Two bosons in a double well, in one dimension

Two bosons (ħ = m = 1) move in the continuum on the whole line, in the potential v(x) = −2 exp(−(x + 1.25)²/0.5625) − 2 exp(−(x − 1.25)²/0.5625). They have the Gaussian repulsion w(r) = exp(−4r²). E is the lowest level, and E′ the second level.

Bounds, including those on v, orbital energies and Onsager's cost, are rounded outwards (lower ones down, upper ones up). Gaps come from the printed numbers.

Cutting the line at ±9 with Neumann conditions can only lower E, and v ≥ −0.001 outside. With one or two particles out there, their repulsion dropped and the rest bounded as below, the energy is at least −1.100 − 0.001 = −1.101 or −2 × 0.001 = −0.002. So a lower bound for |x| < 9 holds on the whole line, up to −1.101.

Inside the cuts, orbitals 1 to 8 have energies of at least −1.0994, −0.8907, 0.0135, 0.0230, 0.1220, 0.2007, 0.3576, 0.5310. Dropping w gives E ≥ −2 × 1.0994 = −2.1988.

Onsager: w is positive definite, so the two particles with countercharges 0.5 and 0.5 at −1.25 and 1.25 have energy ≥ 0, self-terms included. In place of their repulsion, v gains 0.5w(|x + 1.25|) + 0.5w(|x − 1.25|), at a cost of ½(2 + 0.5² + 0.5²)w(0) + 0.25w(2.5) ≤ 1.251. The new levels inside the cuts give E ≥ −2 × 0.859 − 1.251 = −2.969, worse than dropping w.

A preliminary trial state gives E ≤ −2.07. Bazley's inequality w ≥ P[P(w + c)⁻¹P]⁻¹P − c holds for any projection P and shift c > 0. If P keeps the orbital products with energy under the cutoff −2.07 + c, all others stay at or above −2.07, and a finite matrix gives the bound. For the orbitals (1,1) alone, ⟨w⟩ ≈ 0.199 would become 1/3.761 − 0.2 ≈ 0.066 at c = 0.2. The cutoff −1.87 keeps (1,1) and (1,2), where 1/(w + 0.2) ≈ [[3.761, 0], [0, 2.660]]. From unrounded entries and orbital energies, H becomes [[−2.133, 0], [0, −1.814]], which gives −2.133. The best trial state's main configurations in the first eight orbitals have these uncertified weights.
orbitals | energy | in that matrix's lowest state | in the best trial state (hard-wall orbitals)
(1,1) | −2 × 1.0994 = −2.1988 | 1.0000 | 0.8836
(2,2) | −2 × 0.8907 = −1.7814 | left out | 0.1136
(1,3) | −1.0994 + 0.0135 = −1.0859 | left out | 0.0005
(1,5) | −1.0994 + 0.1220 = −0.9774 | left out | 0.0004
(2,6) | −0.8907 + 0.2007 = −0.6900 | left out | 0.0003
(2,8) | −0.8907 + 0.5310 = −0.3597 | left out | 0.0002
all others | – | under 0.0005 | 0.0014

Rayleigh–Ritz with walls at ±9 gives upper bounds, and gaps are relative to w's effect, 0.120.
c | cutoff | Neumann states | lower | upper | gap | time
0.2 | −1.87 | 2 | −2.14 | −1.99 | 125% | 40 ms
1 | −1.07 | 5 | −2.092 | −2.071 | 18% | 30 ms
2 | −0.07 | 18 | −2.0837 | −2.0741 | 8.0% | 40 ms
3 | 0.93 | 47 | −2.0810 | −2.0756 | 4.5% | 40 ms
10 | 7.93 | 240 | −2.07857 | −2.07810 | 0.39% | 0.10 s
30 | 27.93 | 771 | −2.0784263 | −2.0784178 | 0.0071% | 0.73 s
So −2.0784263 ≤ E ≤ −2.0784178. Removing one particle leaves one particle in [−1.09934, −1.09933], costing 0.9790778 to 0.9790963.

The same method encloses the other states.
state | bound without w (inside the cuts) | main orbitals and weight | lower | upper | minus E
second level | −1.9901 | (1,2), 98% | −1.641740 | −1.641695 | [0.4366778, 0.4367313]
third level | −1.7814 | (2,2), 88% | −1.524163 | −1.524117 | [0.5542548, 0.5543093]

Other repulsions give:
w | E | E′ − E
0.1 exp(−4r²) | [−2.17978, −2.17976] | [0.22798, 0.22801]
0.25 exp(−4r²) | [−2.15503, −2.15501] | [0.25914, 0.25919]
0.5 exp(−4r²) | [−2.12209, −2.12206] | [0.31570, 0.31582]
1.5 exp(−4r²) | [−2.05206, −2.05200] | [0.55431, 0.55481]